The ground-state spin of Ni₄Mn₄ as a doubly bridged double cubane

Sites 1, 2, 7, 8 are Ni²⁺ (s = 1); sites 3, 4, 5, 6 are Mn²⁺ (s = 5/2). H = Σ J Sᵢ·Sⱼ over 14 bonds (model values, cm⁻¹):
J = 4 on 1–2, 1–3, 1–4, 2–3, 2–4, 3–4, 5–6, 5–7, 5–8, 6–7, 6–8, 7–8
J = 3 on 3–6, 4–5
Without diagonalizing, which total spin from 0 to 14 has the least energy E(S)? M is the total Sᶻ.

Bounds are rounded outwards (lower ones down, upper ones up). Differences and the percentage come from the printed bounds.

Lieb–Mattis fails on the loop 1–2–3–1, with its 3 antiferromagnetic bonds. A best collinear state turns 2, 3, 5, 7 down and frustrates 1–4, 2–3, 5–7, 6–8, for an energy −175.5 + 2×40 = −95.5 and |M| = 0.

S(A) sums the spins on the sites A, and a ⊗ b → c gives the sizes of two spins and of their sum. In a coupled state Sᵢ acts as gᵢS(A) (projection theorem), with g = 1 at first. Joining A to B adds the energy K times the product S(A)·S(B), where K = Σ J gᵢgⱼ over the bonds between them:
  Align S(3,5) to 5: g = 1/2.
  Align S(4,6) to 5: g = 1/2.
  S₁ with S₂, 1 ⊗ 1 → 0: product (0 − 2 − 2)/2 = −2, K = 4, energy −8.
  S₇ with S₈, 1 ⊗ 1 → 0: product (0 − 2 − 2)/2 = −2, K = 4, energy −8.
  S(3,5) with S(4,6), 5 ⊗ 5 → 0: product (0 − 30 − 30)/2 = −30, K = 2×4×(1/2)×(1/2) + 2×3×(1/2)×(1/2) = 3.5, energy −105.
So min E ≤ −2×8 − 105 = −121, with S = 0. A matrix-product state certifies E(0) ≤ −121.21. Any sector with a lower bound above that is out.

Split H − 8M into solvable pieces, whose minima add up to a lower bound. M′ is a piece's own M:
  3 S₃·S₆ is least at 5/2 ⊗ 5/2 → 0: 3×(−8.75) = −26.25; likewise S₄·S₅
  2 S(1,2,3,4)² − 8M′ is least at spin 1: 2×2 − 8×1 = −4; likewise S(5,6,7,8)²
The pieces' fields total 8 on every site. Subtract the squares' s(s+1) terms, 86. The sum is −2×26.25 − 2×4 − 86 = −146.5, so at M = S, E(S) ≥ −146.5 + 8S. That reaches −121.21 at S ≈ 3.16, and excludes S ≥ 4.

A moment bound minimizes ⟨H⟩ requiring only ⟨O†O⟩ ≥ 0 for spin polynomials O of a given degree (at degree 3, scalars and vectors on connected sites), and that S² acts as S(S+1) in the moments used. Optimality adds two facts about a sector's lowest state: ⟨[H, Sᵢ·Sⱼ×Sₖ]⟩ = 0, and ⟨[O, [H, O]]⟩ ≥ 0 for O = Σ c Sᵢ·Sⱼ. Certified bounds on E(S) (costs are for S = 0), with a dash where one wasn't run:
S | multiplets | degree 1 (7 moments, <0.1 s) ≥ | degree 2 (67, <0.1 s) ≥ | + optimality (67, <0.1 s) ≥ | + degree 3 (269, 0.5 s) ≥ | trial ≤
0 | 330 | −138.51 | −121.24 | −121.24 | −121.22 | −121.21
1 | 933 | −136.51 | −119.20 | −119.15 | −118.81 | −118.47
2 | 1383 | −132.51 | −115.12 | – | – | –
3 | 1624 | −126.51 | −108.94 | – | – | –
The spins not listed are already excluded.

Degree 1 removes none; degree 2 removes S = 1, 2 and 3. E(0) is enclosed to 0.01 cm⁻¹ (0.0083% of 121.21). So the ground state has S = 0, as the collinear state suggests. The lowest level of another spin lies between −118.81 + 121.21 = 2.4 and −118.47 + 121.22 = 2.75 cm⁻¹ higher.

Uncertified, symmetrized ⟨Sᵢ·Sⱼ⟩ at S = 0 in the last relaxation (trial state in brackets), for one bond of each symmetry class: −2.00 (−2.00) on 1–2, 0.00 (0.00) on 1–3, −7.70 (−7.70) on 3–4, −7.26 (−7.26) on 3–6.